Beyond T2 with three-electron density matrices: HBS, (8e, 8o)

The model geometry is linear, with these bond lengths in Å: B–S 1.61; B–H 1.19. H is the Coulomb Hamiltonian of 8 electrons in the 8 natural orbitals of a ¹A₁ CASSCF/def2-SVP solution, with 7 inner orbitals (5 a₁, 1 b₁, 1 b₂) kept full. This finite model is defined by its integrals in double precision, and its lower bounds say nothing about the continuum.

Orbitals (C2v labels; main atomic weights):
1 (a₁): σ(B–H); H 1s 47%, B 2p 31%
2 (a₁): σ(B–S); S 3p 68%, B 2s 17%
3 (b₁), 4 (b₂): π(B–S); S 3p 73%, B 2p 26%
5 (b₁), 6 (b₂): π*(B–S); B 2p 66%, S 3p 26%
7 (a₁): σ*(B–S, B–H); B 2s 44%, S 3p 23%, non-valence 12%
8 (a₁): σ*(B–S, B–H); H 1s 39%, B 2p 34%, non-valence 12%

The determinant Φ with occupations |22220000⟩ lies at −422.6640 hartree. E is H's lowest singlet eigenvalue, in millihartree (mEh) from there, and −E will be called the correlation energy. How much of the gap that the two-electron conditions leave do the four three-electron conditions close, and which of them matter?

Energy bounds are rounded outwards (lower ones down, upper ones up). The gaps and percentages that follow come from the printed numbers, except the last sentence's shares, which are rounded to add up to 100%.

⟨H⟩ is linear in the one- and two-electron density matrices (the moments), so its minimum under conditions that every state obeys is a lower bound, here certified in interval arithmetic. The minimizing moments are called the optimum. With annihilators a, occupations n = a†a and their total N, ⟨B†B⟩ ≥ 0 for any linear combination B of monomials aa (D), a†a† (Q) or a†a (G). For aaa (T1) or a†aa (T2), the three-electron terms cancel in ⟨B†B + BB†⟩ ≥ 0. The moments are spin-invariant, and obey the sum rules ⟨X(N − 8)⟩ = ⟨XS_z⟩ = 0 for X = 1 or a†a.

Full CI (492 ¹A₁ functions) gives a state Ψ with the leading weights |22220000⟩ 0.933, |22111100⟩ 0.013, |22022000⟩ 0.0092, |22200200⟩ 0.0092, |21121010⟩ 0.0063, |21210110⟩ 0.0063. Ψ proves E ≤ −89.9087 and is numerically exact, so a lower bound's gap to that is its own slack. With two-electron moments alone:
conditions | E ≥ | gap | gap over −E | seconds
DQG | −101.51 | 11.6013 | 13% | 0.1
DQG+T1 | −93.58 | 3.6713 | 4.1% | 0.2
DQG+T1+T2 | −90.327 | 0.4183 | 0.47% | 1.7

T1 and T2 each ask only that a sum of two squares be positive. With three-electron moments as further unknowns, each square can be held positive alone: ⟨B†B⟩ ≥ 0 for B of type aaa (D3) and a†a†a† (Q3), which add up to T1, and a†aa (E3) and a†a†a (F3), which add up to T2. The sum rules, now also with X = a†a†aa, tie the 56 electron triples to the 28 pairs. The unknowns grow from 352 to 4,488, and the new conditions are matrices of these sizes, by spatial symmetry.
operators | a₁ | a₂ | b₁ | b₂
D3, Q3, spin 1/2 | 52 | 32 | 42 | 42
D3, Q3, spin 3/2 | 12 | 16 | 14 | 14
E3, F3, spin 1/2 | 160 | 96 | 128 | 128
E3, F3, spin 3/2 | 64 | 48 | 56 | 56

Each line below adds some of them to DQG+T1+T2. An eigenvalue is the least value of a condition's mean square over B with coefficients of norm 1, and the last column has those below −10⁻⁵ of the conditions left out, at the optimum found. That optimum is uncertified. Its three-electron moments do not enter ⟨H⟩ and need not be unique, so one violated inequality can sometimes be mended at no cost, even where the whole condition cannot.
added | E ≥ | gap over −E | share of the DQG+T1+T2 gap closed | seconds | eigenvalues
D3 and Q3 | −90.326 | 0.46% | 0.2% | 48 | E3 −0.0058, F3 −0.0062
E3 | −90.0150 | 0.12% | 75% | 48 | Q3 −0.00076, F3 −0.0012
F3 | −90.0108 | 0.11% | 76% | 53 | D3 −0.00036, Q3 −0.00002, E3 −0.00058
E3 and F3 | −89.9412 | 0.036% | 92% | 63 | D3 −0.00001, Q3 −0.00001
all four | −89.9404 | 0.035% | 92% | 65 | –

With D3 and Q3, the optimum violates F3, for example on orbitals 1 [σ(B–H)], 2 [σ(B–S)], 4 [π(B–S)] and 5, 6 [π*(B–S)]. Take B₁ = a†₁↓a†₅↑a₆↓ and B₂ = a†₂↓a†₄↑a₅↓.
rounded mean of | Ψ | optimum
B₁†B₁ = (1−n₁↓)(1−n₅↑)n₆↓ = n₆↓ − n₁↓n₆↓ − n₅↑n₆↓ + n₁↓n₅↑n₆↓ | 0.00066 | 0.00046
B₂†B₂ = (1−n₂↓)(1−n₄↑)n₅↓ | 0.00033 | 0.00015
B₁†B₂ = a†₆↓a₅↑a₁↓a†₂↓a†₄↑a₅↓ = a†₂↓a†₄↑a†₆↓a₅↓a₅↑a₁↓ | −0.00002 | −0.00054
In the last column the cross term's size exceeds the Cauchy–Schwarz limit √(0.00046×0.00015) = 0.00026. For B = B₁ + B₂, ⟨B†B⟩ = 0.00046 + 0.00015 − 2×0.00054 = −0.00047, against 0.00095 in Ψ. T2 lets this pass, because the optimum's ⟨BB†⟩ is about 0.97, which makes up for it. Imposing this 2×2 block alone gains next to nothing.

With E3, the optimum violates F3, for example on orbitals 1 [σ(B–H)], 2 [σ(B–S)] and 3 [π(B–S)]. Take B₁ = a†₂↑a†₃↑a₁↓, B₂ = a†₁↑a†₂↑a₃↓ and B₃ = a†₁↑a†₃↑a₁↓.
rounded mean of | Ψ | optimum
B₁†B₁ = n₁↓(1−n₂↑)(1−n₃↑) = n₁↓ − n₁↓n₂↑ − n₁↓n₃↑ + n₁↓n₂↑n₃↑ | 0.001920 | 0.001928
B₂†B₂ = (1−n₁↑)(1−n₂↑)n₃↓ | 0.000237 | 0.000218
B₃†B₃ = (1−n₁↑)n₁↓(1−n₃↑) | 0.000121 | 0.000084
B₁†B₂ = (1−n₂↑)a†₁↑a†₁↓a₃↓a₃↑ | 0.000018 | −0.000133
B₁†B₃ = −n₁↓(1−n₃↑)a†₁↑a₂↑ | 0.000383 | 0.000406
B₂†B₃ = (1−n₁↑)a†₃↑a†₃↓a₂↑a₁↓ | 0.000002 | −0.000135
For B = B₁ − 2B₂ − 4B₃, the last column gives ⟨B†B⟩ = 0.001928 + 4×0.000218 + 16×0.000084 + 4×0.000133 − 8×0.000406 − 16×0.000135 = −0.000732, against 0.001700 in Ψ. T2 lets this pass, because the optimum's ⟨BB†⟩ is about 0.12, which makes up for it. Imposing this 3×3 block alone gains next to nothing.

The optima can be compared with Ψ. In this selection, n with no arrow counts both spins, and S is an orbital's spin.
rounded mean of | Ψ | all four | DQG+T1+T2 | DQG
n₁ | 1.980 | 1.980 | 1.980 | 1.976
n₂ | 1.970 | 1.970 | 1.969 | 1.965
n₃, n₄ | 1.956 | 1.956 | 1.955 | 1.947
n₅, n₆ | 0.048 | 0.048 | 0.049 | 0.055
n₇ | 0.027 | 0.027 | 0.027 | 0.035
n₈ | 0.016 | 0.016 | 0.017 | 0.020
a†₅↑a†₅↓a₃↓a₃↑ | −0.098 | −0.098 | −0.099 | −0.103
a†₈↑a†₈↓a₁↓a₁↑ | −0.060 | −0.060 | −0.060 | −0.065
a†₇↑a†₇↓a₂↓a₂↑ | −0.044 | −0.044 | −0.044 | −0.033
S₃·S₅ | −0.015 | −0.015 | −0.014 | −0.013
S₂·S₇ | −0.010 | −0.010 | −0.010 | −0.009

So −89.9404 ≤ E ≤ −89.9087. The three-electron conditions divide the gap by about 0.4183/0.0317 = 13, for 38 times the run time. What is left is the sum of the certificate's squares in Ψ. In the one found, before rounding, E3 holds 52%, F3 holds 44%, Q3 holds 3% and the others 1%.